A conformal image of the disc, of degree 8

The region is the image of |z| < 1 under f = z + z²/6 + z⁸/16. Bound the lowest eigenvalue λ of the continuum −∇² with a hard wall.

Bounds are rounded outwards (lower ones down, upper ones up). Gaps and percentages come from the printed bounds.

Here f′ = 1 + z/3 + z⁷/2, and 1/3 + 1/2 ≤ 1, so Re f′ > 0 and f is one-to-one. Pulled back to the disc, with z = r exp(iθ), the problem is −∇²ψ = λ|f′|²ψ. The area is π(1 + 1/18 + 1/32) ≤ 1.08681π, so with j = 2.4048255…, Faber–Krahn gives λ ≥ j²/1.08681 ≥ 5.321. The trial state 1 − r² gives λ ≤ 1/(1/6 + 1/216 + 1/2880) ≤ 5.827. The torsion function solves −∇²w₁ = |f′|² term by term:

source | term of w₁ | ∫source×w₁/π
1 | (1 − r²)/4 | 451/3456
r²/9 | (1 − r⁴)/144 | 0.004866
r¹⁴/4 | (1 − r¹⁶)/1024 | 0.000927
2r/3 × cos θ | (r − r³)/12 × cos θ | 1/216
r⁸/3 × cos 6θ | (r⁶ − r¹⁰)/192 × cos 6θ | 0.000022
r⁷ × cos 7θ | (r⁷ − r⁹)/32 × cos 7θ | 1/4608

The last column adds up to m₁ ≤ 0.14116. The disc with the same torsional rigidity πm₁ has a lower level (Kohler-Jobin), so λ ≥ j²/√(8m₁) ≥ 5.4420. Iterate −∇²wₙ₊₁ = |f′|²wₙ exactly, with mₙ = ∫|f′|²wₙ/π and m₀ = area/π. Then wₙ has the energy m₂ₙ₋₁/m₂ₙ, an upper bound, and the variance m₂ₙ₋₂/m₂ₙ − (m₂ₙ₋₁/m₂ₙ)². From below, Payne–Rayner's (∫ψ)² ≥ (4π/λ)∫ψ² gives λ²ⁿ⁺¹ ≥ 4/m₂ₙ, and Temple can use λ₂ ≥ 10.6, twice Faber–Krahn's bound (Krahn–Szegő).

n | m₂ₙ₋₁ | m₂ₙ | variance | Payne–Rayner | Temple | upper | Temple's gap/upper | time so far
1 | 0.1411587 | 0.02478071 | 11.41 | 5.4448 | 3.369 | 5.697 | 41% | 3 ms
2 | 0.004494704 | 0.0008195611 | 0.16 | 5.4663 | 5.453 | 5.485 | 0.58% | 20 ms
3 | 0.0001495805 | 2.730525×10⁻⁵ | 0.0054 | 5.4698 | 5.4770 | 5.4781 | 0.020% | 80 ms

The best mixtures of the first two, three and four iterates put λ in [5.464, 5.479], [5.477817, 5.477856] and [5.477853, 5.477854]. Against the last upper bound, Faber–Krahn is 2.9% too low, and Kohler-Jobin 0.65%.